Onsager's lower bound for Au²¹⁺

The gold ion Au²¹⁺ has 58 electrons and a fixed nucleus, with H = Σᵢ(−½∇ᵢ² − 79/rᵢ) + W (continuum, nonrelativistic, atomic units), where W sums 1/rᵢⱼ over 1653 pairs. Bound its lowest energy E by replacing W with a one-electron potential.

Bounds are rounded outwards (lower ones down, upper ones up). Gaps and percentages come from the printed numbers.

The Hartree–Fock determinant [Kr] 4d¹⁰ 4f¹² ³H gives E ≤ −17693. Its repulsion, 5589, is a spherical Hartree energy of 5909 less X = 320 for exchange and self-interaction. Dropping W leaves hydrogenic shells with 2, 8, 18 and 30 electrons, so E ≥ −79²(2/2 + 8/8 + 18/18 + 30/32) ≥ −24574.

Smear each electron into a unit cloud ∝ exp(−|x − xᵢ|²/s²). By Newton's theorem two clouds repel by at most 1/rᵢⱼ, and the 58 clouds minus any screening charge σ have positive Coulomb energy, a square that we drop. If σ is a sum of Gaussians with charges q and radii a,

W ≥ Σᵢu(rᵢ) − D,  u(r) = Σq erf(r/√(a² + s²))/r − 1/(√(2π)s),  D = ΣΣqq′/√(π(a² + a′²)).

The electrons are now independent, so E is at least the sum of the 58 lowest levels of −½∇² − 79/r + u, less D. One Gaussian, with q = 49, a = 0.19 and s = 0.054, makes u = 49 erf(r/√0.039016)/r − 1/(0.054√(2π)) and D = 49²/(0.19√(2π)) ≤ 5041.38. Sturm counts bound the levels from below, per electron: 1s² −2849.12, 2s² −522.71, 2p⁶ −518.56, 3s² −137.96, 3p⁶ −131.72, 3d¹⁰ −117.80, 4s² −58.31, 4p⁶ −55.03, 4d¹⁰ −48.14, 4f¹² −37.29, so E ≥ −13474.94 − 5041.38 ≥ −18517.

Mean radii run from 0.019 to 0.45, so let each electron take, at each r, the allowed s that makes u largest. Each row refits the parameters (the first four rows start from the later ones), and its gap is measured from −17693.

Gaussians in σ | total charge | allowed widths | E ≥ | gap | gap/X | seconds
1 | 49 | 0.054 | −18517 | 824 | 2.58 | 0.7
4 | 57.8 | 0.045 | −18261 | 568 | 1.78 | 0.6
4 | 57.9 | 0.027, 0.084 | −18085 | 392 | 1.23 | 0.9
4 | 58.3 | 0.022, 0.049, 0.11 | −18040 | 347 | 1.08 | 0.9
1 | 47.1 | all | −18362 | 669 | 2.09 | 0.4
2 | 56 | all | −18029 | 336 | 1.05 | 0.6
3 | 57.7 | all | −18001 | 308 | 0.963 | 2
4 | 57.6 | all | −17999 | 306 | 0.956 | 2

Of the first row's gap, more Gaussians alone remove 31%, free widths alone 19%, and both 63%.

With the single width 0.045, (q, a) = (0.9, 0.042), (6, 0.064), (15.5, 0.13), (35.4, 0.37) gives D ≤ 5553.16 and, per electron, the lower bounds 1s² −2796.00, 2s² −493.79, 2p⁶ −483.71, 3s² −133.95, 3p⁶ −126.69, 3d¹⁰ −110.29, 4s² −48.37, 4p⁶ −45.00, 4d¹⁰ −38.18, 4f¹² −28.87, so E ≥ −12707.76 − 5553.16 ≥ −18261.

The last row's (q, a) = (1.6, 0.018), (6.3, 0.053), (15.9, 0.14), (33.8, 0.37) gives D ≤ 5809.80 (the unrounded sum of self-energies near 56.7, 299, 720, 1232 and cross terms near 203, 203, 165, 755, 643, 1533). At a few radii, with one term for each Gaussian and the smeared electron's self-energy last, adding the terms as rounded:

r | best s | u(r) | screened charge 79 − ru
0.01 | 0.013 | 76 + 129 + 127 + 103 − 31 = 404 | 75.0
0.02 | 0.015 | 62 + 124 + 127 + 103 − 27 = 389 | 71.2
0.05 | 0.024 | 31.4 + 97.7 + 121.3 + 102.2 − 16.6 = 336.0 | 62.2
0.1 | 0.039 | 16.0 + 61.0 + 106.4 + 100.1 − 10.2 = 273.3 | 51.7
0.2 | 0.064 | 8.0 + 31.5 + 74.2 + 92.7 − 6.2 = 200.2 | 39.0
0.5 | 0.15 | 3.20 + 12.60 + 31.78 + 62.43 − 2.66 = 107.35 | 25.3
1 | 0.37 | 1.60 + 6.30 + 15.89 + 33.57 − 1.08 = 56.28 | 22.7

Its lowest levels, beside those of the bare nucleus:

subshell | electrons | −79²/2n² | level ≥ | running sum
1s | 2 | −3121 | −2731.52 | −5463.04
2s | 2 | −780 | −477.65 | −6418.34
2p | 6 | −780 | −461.62 | −9188.06
3s | 2 | −347 | −128.91 | −9445.88
3p | 6 | −347 | −121.08 | −10172.36
3d | 10 | −347 | −106.15 | −11233.86
4s | 2 | −195 | −43.46 | −11320.78
4p | 6 | −195 | −39.97 | −11560.60
4d | 10 | −195 | −33.42 | −11894.80
4f | 12 | −195 | −24.50 | −12188.80

So E ≥ −12188.80 − 5809.80 ≥ −17999, and the gap of 306 is 1.7% of the upper bound's size and 5.5% of the repulsion. Deleting each Gaussian in turn, without refitting, costs 56, 382, 976 and 1392.

Evaluating each step in the determinant splits the gap (uncertified):

source | first row | last row
smearing | 349 | 133
square: clouds about their spherical mean | 224 | 169
square: that mean minus σ | 209 | 1
the rest: orbital relaxation, mesh and rounding | 42 | 3

The hole energy, u minus the potential of σ, stands in for exchange. Per electron:

orbital | ⟨r⟩ | s there | exchange | hole energy | ratio
1s | 0.019 | 0.015 | −27.7 | −42.1 | 1.5
2s | 0.081 | 0.033 | −11.4 | −19.8 | 1.7
2p | 0.068 | 0.029 | −11.3 | −22.0 | 1.9
3s | 0.20 | 0.064 | −5.72 | −10.4 | 1.8
3p | 0.19 | 0.062 | −5.59 | −11.0 | 2.0
3d | 0.17 | 0.057 | −5.43 | −11.5 | 2.1
4s | 0.44 | 0.13 | −2.96 | −5.42 | 1.8
4p | 0.44 | 0.13 | −2.81 | −5.44 | 1.9
4d | 0.45 | 0.13 | −2.54 | −5.35 | 2.1
4f | 0.45 | 0.13 | −2.18 | −5.10 | 2.3

Summed over the determinant's electrons, hole energies overshoot exchange by 29, 81, 103 and 84 in shells n = 1, 2, 3 and 4. The gap is 13 times the 4f orbital's binding energy, 23.1, far too coarse for ionization energies.